Width of the second band of the optical superlattice −1.5 cos 2x + 1.5 cos 6x

An atom on the infinite line has H = −d²/dx² + V with V = −1.5 cos 2x + 1.5 cos 6x, of period π, in recoil units. Bound the width of band 2, counting the lowest as 1.

Bounds are rounded outwards (lower ones down, upper ones up). Percentages, and bounds on the width for this V, come from the printed numbers.

V is even, so by Floquet theory gap n lies between the levels aₙ and bₙ that grow out of cos nx and sin nx. Band 2 runs from max(a₁, b₁) to min(a₂, b₂), and bounding all four as below shows that these are b₁ and b₂. Subdividing the period proves V ≥ v = −2.31, against −3 from the amplitudes alone.

b₁ is the lowest level among sin x, sin 3x, sin 5x, …, where
V sin x = 0.75 sin x − 0.75 sin 3x − 0.75 sin 5x + 0.75 sin 7x
V sin 3x = −0.75 sin x − 0.75 sin 3x − 0.75 sin 5x + 0.75 sin 9x
V sin 5x = −0.75 sin x − 0.75 sin 3x − 0.75 sin 7x + 0.75 sin 11x
Twice the mean of f(H − E)g, for f and g up to sin 5x, is the matrix

  [1.75 − E, −0.75, −0.75]
  [−0.75, 8.25 − E, −0.75]
  [−0.75, −0.75, 25 − E]

At E = 1.636 its pivots in Gaussian elimination (exact in sign) are 0.114, 1.68 and −0.805. As one is negative, min–max gives b₁ < 1.636. On the omitted waves H − E ≥ q² + v − E, where q ≥ 7 is the wave number. So the Schur complement is at least the matrix minus Σ uuᵀ/(q² + v − E), with u each wave's column of couplings. For the lower bound take E = 1.623:

omitted | u | denominator
sin 7x | (0.75, 0, −0.75) | 49 − 2.31 − 1.623 = 45.067
sin 9x | (0, 0.75, 0) | 81 − 2.31 − 1.623 = 77.067
sin 11x | (0, 0, 0.75) | 121 − 2.31 − 1.623 = 117.067

The entries that change are
(1, 1): 0.127 − 0.5625/45.067 ≈ 0.114519
(1, 3): −0.75 + 0.5625/45.067 ≈ −0.737519
(2, 2): 6.627 − 0.5625/77.067 ≈ 6.619701
(3, 3): 23.377 − 0.5625/45.067 − 0.5625/117.067 ≈ 23.359714

The pivots become 0.115, 1.71 and 0.378. As none is negative, b₁ ≥ 1.623.

b₂ is the lowest level among sin 2x, sin 4x, sin 6x, …, where
V sin 2x = −1.5 sin 4x + 0.75 sin 8x
V sin 4x = −1.5 sin 2x − 0.75 sin 6x + 0.75 sin 10x
V sin 6x = −0.75 sin 4x − 0.75 sin 8x + 0.75 sin 12x
Up to sin 6x the matrix is

  [4 − E, −1.5, 0]
  [−1.5, 16 − E, −0.75]
  [0, −0.75, 36 − E]

At E = 3.816 its pivots are 0.184, −0.0443 and 44.9. As one is negative, b₂ < 3.816. For the lower bound take E = 3.805:

omitted | u | denominator
sin 8x | (0.75, 0, −0.75) | 64 − 2.31 − 3.805 = 57.885
sin 10x | (0, 0.75, 0) | 100 − 2.31 − 3.805 = 93.885
sin 12x | (0, 0, 0.75) | 144 − 2.31 − 3.805 = 137.885

The entries that change are
(1, 1): 0.195 − 0.5625/57.885 ≈ 0.1852825
(1, 3): 0 + 0.5625/57.885 ≈ 0.0097175
(2, 2): 12.195 − 0.5625/93.885 ≈ 12.1890086
(3, 3): 32.195 − 0.5625/57.885 − 0.5625/137.885 ≈ 32.1812030

The pivots become 0.185, 0.0454 and 22.3. As none is negative, b₂ ≥ 3.805.

So 2.169 ≤ b₂ − b₁ ≤ 2.193. With other numbers of waves in each sector:

waves | b₁ | b₂ | uncertainty/width | time
1 | [1.60, 1.76] | [3.76, 4.01] | 19% | 2 ms
2 | [1.619, 1.665] | [3.8053, 3.8154] | 2.6% | 2 ms
3 | [1.623, 1.636] | [3.8054, 3.8151] | 1.0% | 2 ms
4 | [1.62400, 1.62414] | [3.80581, 3.80593] | 0.012% | 2 ms
5 | [1.6240049, 1.6240122] | [3.80581901, 3.80581953] | 0.00036% | 3 ms

The width therefore lies in [2.18180681, 2.18181463], about 73% of the free value 4 − 1.

A band's Wannier function is centred on x = 0 if its two edges have the same parity, and on π/2 otherwise (Kohn, Zak). Certified with up to 24 waves, and rounded outwards:

band | bottom | top | centre
1 | a₀ ≥ −0.30 | a₁ ≤ 0.16 | 0
2 | b₁ ≥ 1.62 | b₂ ≤ 3.81 | 0
3 | a₂ ≥ 4.25 | b₃ ≤ 8.31 | π/2
4 | a₃ ≥ 9.75 | a₄ ≤ 15.97 | 0

Changing one amplitude:

amplitude of cos 6x | width of band 2
−1.5 | [2.34, 2.35]
0 | [2.28, 2.29]
0.75 | [2.23, 2.24]
1.5 | [2.18, 2.19]
3 | [2.05, 2.06]
4.5 | [1.89, 1.90]